Pairing of 18 active spin-½ atoms in shells of a 2:1 oblate trap: quasi-spin bounds

Above three frozen levels, the model keeps three levels at ε = 0, 1, 2 (in model units), with room for Ω = 6, 9, 12 time-reversed pairs. All 18 spin-½ atoms are paired (seniority 0). With p_j pairs in level j, and S₊ = Σ S_j₊ creating a pair in any state,
H = 2 p₂ + 4 p₃ − G S₊S₋, G = 0.04.
Bound the lowest energy E in this sector.

Bounds are rounded outwards (lower ones down, upper ones up), and the terms that go into them to the safe side. Gaps come from the printed numbers, unless stated otherwise.

The levels are quasi-spins 3, 9/2, 6, with S_j₊S_j₋ = p_j(Ω_j − p_j + 1). The Fermi sea p = (6, 3, 0) gives E ≤ 6 − 0.04·(6·1 + 3·7) = 4.92. The total quasi-spin is ≤ 27/2, so its Casimir gives S₊S₋ ≤ 9·19 = 171 and E ≥ 6 − 0.04·171 = −0.84. The state φ that attains 171 fills each level to 1/3, and has energy (1/3)·66 − 6.84 ≤ 15.160.

Schur complement. The state φ draws 9 of 27 places without replacement, so its energy variance is (9·18/26)·[228/27 − (66/27)²] ≤ 15.3847. Orthogonal to φ the quasi-spin is ≤ 25/2, so S₊S₋ ≤ 8·18 and H ≥ 6 − 0.04·144 = 0.24. The lower root of (15.16 − E)(0.24 − E) = 15.3847 gives E ≥ −0.729.

Two-level pieces. Write H as a sum of two pieces, each with one step of the spectrum and a share of G, so that E is at least the sum of their minima. With q pairs above level k, a piece is tridiagonal in q, for two quasi-spins that Perron–Frobenius makes maximal.
k | piece | quasi-spins | q | lowest ≥
1 | 2 q − 0.0236 S₊S₋ | 3, 21/2 | 3 to 9 | 4.3588
2 | 2 q − 0.0164 S₊S₋ | 15/2, 6 | 0 to 9 | −1.1464
Piece 1 has diagonal (4.5132, 6.0648, 7.7108, 9.4512, 11.286, 13.2152, 15.2388) and off-diagonal −0.0236·(√432, √850, √1152, √1260, √1120, √702). Shifted by −4.3588, its pivots are 0.154, 0.148, 0.146, 0.698, 5.92, 8.75, 11 > 0.
Summing both, E ≥ 3.212.

Barta. No off-diagonal element of H is positive, so E is at least the least local energy Hψ/ψ of any ψ > 0. With the amplitude Π x_j^p_j on each placement of the 9 pairs, Hψ/ψ = Σ 2ε_j p_j − G[9 + (Σ p_j/x_j)(Σ (Ω_j − p_j) x_j)]. For x = 1, 0.241, 0.0953, the five lowest of the 49 fillings p and the highest are
(0, 0, 9): 36 − 0.04·(9 + 94.4387·8.4549) ≥ 3.701
(6, 3, 0): 6 − 0.04·(9 + 18.4482·2.5896) ≥ 3.729
(0, 1, 8): 34 − 0.04·(9 + 88.0949·8.3092) ≥ 4.360
(5, 4, 0): 8 − 0.04·(9 + 21.5976·3.3486) ≥ 4.747
(6, 2, 1): 8 − 0.04·(9 + 24.792·2.7353) ≥ 4.927
(4, 0, 5): 20 − 0.04·(9 + 56.4659·4.8361) ≥ 8.717
So E ≥ 3.701.

Pair vibrations (RPA). Close the lowest level, with six pairs and energy 0. Let b = S_j₋/√Ω_j above and S_j₊/√Ω_j below. Then b†b is at most the number of excitations and [b, b†] ≤ 1, so Bogoliubov's sum of squares for true bosons, if stable, still bounds H from below. The modes solve
6/z + 9/(2 − z) + 12/(4 − z) = 1/0.04.
At z = 1.4426 the left side is at most 4.1592 + 16.1464 + 4.6923 < 1/0.04, so this chemical potential is stable, and the root below that is ≤ 0.3712. Its shift from the closed level gives the zero-point energy, and the three extra pairs count at the chemical potential, so E ≥ 0 + 3·1.4426 − (0.3712 − 0) ≥ 3.956.

The projected BCS state (S₁₊ + 0.12 S₂₊ + 0.022 S₃₊)⁹|0⟩/9! has a squared norm of about 0.000340, the t⁹ coefficient of (1 + t)⁶ (1 + 0.0144 t)⁹ (1 + 0.000484 t)¹². It has ⟨p⟩ ≈ 5.87, 2.96, 0.171 and, from unrounded values, Σ 2ε_j⟨p_j⟩ ≤ 6.61006 and ⟨S₊S₋⟩ ≥ 53.63186, so E ≤ 6.61006 − 0.04·53.63186 ≤ 4.4648. Barta's least and greatest local energies Hψ/ψ for a converged ψ > 0 (49 components, 10 ms) give 4.4493 ≤ E ≤ 4.4494, with ⟨p⟩ ≈ 5.86, 2.96, 0.173. That upper bound is a gain of 0.4706 on the sea, of which this projected state misses 3.3%.

The column G = 0.04 gives the gap from each lower bound above to 4.4494, as a share of that gain. The other two use their own gains, and retuned, unrounded bounds.
method | G = 0.01 | G = 0.04 | G = 0.16 | time
Casimir | 6089% | 1124% | 116% | <1 ms
Schur | 8898% | 1100% | 86% | <1 ms
two-level pieces | 1509% | 263% | 12% | 8 ms
Barta | 423% | 159% | 11% | 30 ms
bosons | 292% | 105% | 65% | 20 ms